Sums of squares for the gap of a qutrit chain with a matrix-product ground state

On an infinite chain with the states |0⟩, |1⟩, |2⟩, Ω has amplitudes ⋯A(s₁)A(s₂)⋯, where
A(0) = [[0,0,0], [0,0,0], [0,0,1]]
A(1) = [[0,0,0], [0,0,1], [1,0,0]]
A(2) = [[0,0,1], [0,0,0], [0,1,0]]
In H = Σhᵢ, each h = 3P₁ + 2P₂ + 3P₃ + P₄ acts on 3 adjacent sites. The P's project on the spans of these orthogonal vectors (squared norms in brackets):
P₁: φ₁ = |010⟩ (1); φ₂ = |011⟩ (1); φ₃ = |020⟩ (1); φ₄ = |022⟩ (1); φ₅ = |110⟩ (1); φ₆ = |111⟩ (1); φ₇ = |220⟩ (1); φ₈ = |222⟩ (1)
P₂: φ₉ = |000⟩ − |012⟩ (2); φ₁₀ = |021⟩ − |120⟩ (2); φ₁₁ = |000⟩ + |012⟩ − |021⟩ − |120⟩ (4); φ₁₂ = |000⟩ + |012⟩ + |021⟩ + |120⟩ − 4|210⟩ (20)
P₃: φ₁₃ = |001⟩ − |211⟩ (2); φ₁₄ = |100⟩ − |112⟩ (2); φ₁₅ = |001⟩ + |100⟩ + |112⟩ − 2|121⟩ + |211⟩ (8)
P₄: φ₁₆ = |002⟩ − |122⟩ (2); φ₁₇ = |200⟩ − |221⟩ (2); φ₁₈ = |002⟩ + |122⟩ + |200⟩ − 2|212⟩ + |221⟩ (8)
Bound the bulk gap Δ.

All bounds are rounded outwards (lower ones down, upper ones up). The percentage width comes from the printed bounds.

The entries of A(s₁)A(s₂)A(s₃) give the 3-site states that occur in Ω:
(1,1): |201⟩
(1,2): |202⟩
(1,3): |200⟩ + |212⟩ + |221⟩
(2,1): |101⟩
(2,2): |102⟩
(2,3): |100⟩ + |112⟩ + |121⟩
(3,1): |001⟩ + |121⟩ + |211⟩
(3,2): |002⟩ + |122⟩ + |212⟩
(3,3): |000⟩ + |012⟩ + |021⟩ + |120⟩ + |210⟩
They span 9 of 27 dimensions. Products of length 2 span all 3×3 matrices and 3 sites have exactly 9 zero-energy states. So on any longer stretch those differ only by their end indices, and Ω is the infinite chain's only one.

The transfer map E(X) = ΣA(s)XA(s)ᵀ is [[0,0,1], [0,0,1], [1,1,1]] on X₁₁,X₂₂,X₃₃, 0 on X₁₂ (likewise transposed) and [[0,1], [1,0]] on X₁₃,X₃₂ (likewise transposed). From (x + 1)³x³(x − 1)²(x − 2) = 0 its top eigenvalue is λ = 2, with left eigenvector L = diag(1, 1, 2) and right R = diag(1, 1, 2). The next in modulus is 1, so the correlation length is 1.44.

Upper bound. Superpose, with phases zˣ = e^(ikx), the states in which site x has B in place of A, where B(0) = 0, B(1) = e₂₁, B(2) = 2e₃₃ in matrix units eᵢⱼ. A term of H feels only the copies with B under it, and each φ with N ≠ 0 contributes:
φ | N = ⟨φ|BAA + zABA + z²AAB⟩ | weight × tr(N†LNR)/‖φ‖²
φ₃ | 2ze₃₃ | 48
φ₄ | 2ze₃₂ | 24
φ₇ | 2ze₁₃ | 24
φ₈ | 2ze₁₂ | 12
φ₁₀ | (−1−2z)e₂₃ + (2z+z²)e₃₁ | 20 + 16 cos k
φ₁₁ | (−1−2z)e₂₃ + (−2z−z²)e₃₁ | 10 + 8 cos k
φ₁₂ | (1+2z)e₂₃ + (2z+z²)e₃₁ | 2 + (8/5) cos k
φ₁₅ | (−2−4z−2z²)e₂₁ | 9 + 12 cos k + 3 cos 2k
φ₁₆ | (−1−2z)e₂₂ | 5/2 + 2 cos k
φ₁₇ | (−2z−z²)e₁₁ | 5/2 + 2 cos k
φ₁₈ | (2z+z²)e₁₁ + (1+2z)e₂₂ − 2ze₃₃ | 13/4 + cos k
The sum 629/4 + (213/5) cos k + 3 cos 2k, over λ³tr(LR) = 48, is the energy per site: 4057/960 at k = 0. Copies 0,1,2,3 sites apart overlap by 17/12, 1/3, 17/48, 1/12, and the Fourier sum of all overlaps is the squared norm per site, 13/4. So Δ ≤ 1.31. The single mode Σₓe^(ikx)(Oₓ − ⟨O⟩)Ω with O = |2⟩⟨0| and k = 0 gives 1.36. Optimizing B on 1, 2, 3, 4 sites (18, 54, 162, 486 parameters, 1 s) gives Δ ≤ 1.30, 1.27, 1.26, 1.26 at k = 0, π, 0, 0.

A short certificate, checked exactly, is M = 0.5{h₁,h₂} + 0.5{h₂,h₃} + {h₁,h₃} + ΣᵢΣ_P aᵢ(P) g(P) Pᵢ ≥ 0, where h = Σg(P) P:
P | g | a₁, a₂, a₃ | g − Σa
P₁ | 3 | 1.1, 0.4, 1.07 | 0.43
P₂ | 2 | 0.65, 0.3, 0.62 | 0.43
P₃ | 3 | 1.4, −0.25, 1.42 | 0.43
P₄ | 1 | 0.6, −0.7, 0.67 | 0.43
The anticommutators have total weight 1 at each distance up to 2, as in H², and farther terms commute and have products ≥ 0. So the translates of M add up to at most H² − 0.43H, and Δ ≥ 0.43.

Lower bounds. Let εₘ be the least nonzero level of m consecutive terms with open ends. Terms more than 2 apart commute, so their products are ≥ 0, and ‖h‖ ≤ 3. Squaring the block and adding its translates, as Knabe did, then gives Δ ≥ (mεₘ − 2² × 3)/(m − 2), which no length below makes positive. More flexibly, a semidefinite program makes Σᵢⱼhᵢhⱼ/(m − |i − j|) − γΣhᵢ/m + Y⊗1 − 1⊗Y ≥ 0 on the block, where Y acts on the excited states of m − 1 terms, within each class of strings that they connect. Over all translates Y cancels and only distant products are missing, so H² ≥ γH and Δ ≥ γ.
m | largest matrix | εₘ ≥ | unknowns in Y | γ | seconds
3 | 29 | 1.181 | 228 | 0.868 | 0.2
4 | 87 | 1.291 | 1714 | 1.12 | 3
5 | 181 | 1.215 | – | not run | 0.1

What mattered at m = 4. Each version of that inequality is limited by a worst block state (uncertified), whose products at distance 0, 1, … add up to about the best γ, in units of its energy. With Y = 0 it has 30, 20, 20, 30% of its energy on successive terms, whereas Y forces equal shares.
version | % of its energy in the leading parts of h | products by distance | γ
Y = 0 | P₂: 44, P₄: 23, P₃: 18, P₁: 15 | 2.104, −0.110, −1.406, 0.033 | 0.620
no products beyond distance 2 | P₂: 46, P₁: 22, P₃: 16, P₄: 16 | 2.226, 0.077, −1.360 | 0.943
full | P₁: 39, P₂: 36, P₄: 14, P₃: 11 | 2.357, −0.012, −1.295, 0.078 | 1.12
The best trial state puts 50, 30, 9, 11% of its energy in P₁, P₂, P₃, P₄.

So 1.12 ≤ Δ ≤ 1.26, a width of 11% of the upper bound. A ring of 9 sites has gap 1.22 (uncertified).